A rational local energy for a linear rotor in an axial field

(a) A linear rotor has H = L² + V with V = −4 cos θ + cos²θ, in units of its rotational constant. E₀ is its lowest energy. Bound E₀ by Barta's inequality, with a polynomial factor in the positive function, and by a trial state.
(b) As in (a), with V = −4 cos θ + 2 cos²θ.

Bounds are rounded outwards (lower ones down, upper ones up). Gaps and percentages come from the rounded numbers as printed.

(a) The ground state has no node, so work among functions of θ alone. Here ∇²ψ = ψ″ + ψ′ cot θ, with weight sin θ. With c = cos θ ∈ [−1, 1], V = c² − 4c.

If ψ > 0 and U = Hψ/ψ, the energy of any gψ is ∫ψ²(g′² + Ug²) with the same weight, so E₀ ≥ inf U.

Take ψ = 1 + 2c/3. Then
  ψ′ = −(2/3) sin θ
  ∇²ψ = −4c/3
  U = (2c³/3 − 5c²/3 − 8c/3)/(1 + 2c/3)
  (2c + 3)(U + 11/5) = 2c³ − 5c² − 18c/5 + 33/5 = (1 − c)[(c + 1)(5 − 2c) + 8/5] ≥ 0
so E₀ ≥ −11/5 = −2.2.

Take ψ = 1 + 5c/4 + 5c²/8. It is positive, as 5c²/8 + 5c/4 + 1 = (5/8)(c + 1)² + 3/8. Then
  ψ′ = (−5c/4 − 5/4) sin θ
  ∇²ψ = −15c²/4 − 5c/2 + 5/4
  U = (5c⁴/8 − 5c³/4 − c²/4 − 3c/2 − 5/4)/(1 + 5c/4 + 5c²/8)
  (5c² + 10c + 8)(U + 19/15) = 5c⁴ − 10c³ + 13c²/3 + 2c/3 + 2/15 = 5(c² − c − 1/12)² + (1/6)(c − 1/2)² + 41/720 ≥ 0
so E₀ ≥ −19/15 > −1.267.

Upper bound, from the last function. Averaging over the normalized measure, ⟨cⁿ⁺²⟩/⟨cⁿ⟩ = (n + 1)/(n + 3) and odd moments vanish, so ⟨c²⟩ = 1/3, ⟨c⁴⟩ = 1/5 and ⟨c⁶⟩ = 1/7. Then
  norm = ⟨25c⁴/64 + 25c³/16 + 45c²/16 + 5c/2 + 1⟩ = 5/64 + 15/16 + 1 = 129/64
  kinetic = ⟨−25c⁴/16 − 25c³/8 + 25c/8 + 25/16⟩ = −5/16 + 25/16 = 5/4
  potential = ⟨25c⁶/64 − 55c⁴/16 − 35c³/4 − 9c² − 4c⟩ = 25/448 − 11/16 − 3 = −1627/448
and E₀ ≤ (5/4 − 1627/448)/(129/64) = −1067/903 < −1.181.

So −1.267 ≤ E₀ ≤ −1.181, a gap of 4.8% of the zero-point energy (1.79). Numerically (uncertified) E₀ ≈ −1.2067. On the same scale the lower bounds −2.200 and −1.267 miss it by 55% and 3.4%, and the upper by 1.4%.

(b) With c = cos θ ∈ [−1, 1], V = 2c² − 4c.

Take ψ = 1 + 2c/3. Then
  ψ′ = −(2/3) sin θ
  ∇²ψ = −4c/3
  U = (4c³/3 − 2c²/3 − 8c/3)/(1 + 2c/3)
  (2c + 3)(U + 5/4) = 4c³ − 2c² − 11c/2 + 15/4 = (c − 5/6)²(4c + 14/3) + (55/108 − c/2) ≥ 0
so E₀ ≥ −5/4 = −1.25.

Take ψ = 1 + 7c/6 + c²/3. It is positive, as c²/3 + 7c/6 + 1 = (c + 1)(c/3 + 5/6) + 1/6. Then
  ψ′ = (−2c/3 − 7/6) sin θ
  ∇²ψ = −2c² − 7c/3 + 2/3
  U = (2c⁴/3 + c³ − 2c²/3 − 5c/3 − 2/3)/(1 + 7c/6 + c²/3)
  (c + 2)(2c + 3)(U + 11/12) = 4c⁴ + 6c³ − 13c²/6 − 43c/12 + 3/2 = 4(c² + 3c/4 − 3/5)² + 23c²/60 + (c/60 + 3/50) ≥ 0
so E₀ ≥ −11/12 > −0.917.

Upper bound, from the last function. Averaging over the normalized measure, ⟨cⁿ⁺²⟩/⟨cⁿ⟩ = (n + 1)/(n + 3) and odd moments vanish, so ⟨c²⟩ = 1/3, ⟨c⁴⟩ = 1/5 and ⟨c⁶⟩ = 1/7. Then
  norm = ⟨c⁴/9 + 7c³/9 + 73c²/36 + 7c/3 + 1⟩ = 1/45 + 73/108 + 1 = 917/540
  kinetic = ⟨−4c⁴/9 − 14c³/9 − 11c²/12 + 14c/9 + 49/36⟩ = −4/45 − 11/36 + 49/36 = 29/30
  potential = ⟨2c⁶/9 + 10c⁵/9 + 17c⁴/18 − 31c³/9 − 22c²/3 − 4c⟩ = 2/63 + 17/90 − 22/9 = −467/210
and E₀ ≤ (29/30 − 467/210)/(917/540) = −4752/6419 < −0.740.

So −0.917 ≤ E₀ ≤ −0.740, a gap of 14% of the zero-point energy (1.26). Numerically (uncertified) E₀ ≈ −0.7436. On the same scale the lower bounds −1.250 and −0.917 miss it by 40% and 14%, and the upper by 0.29%.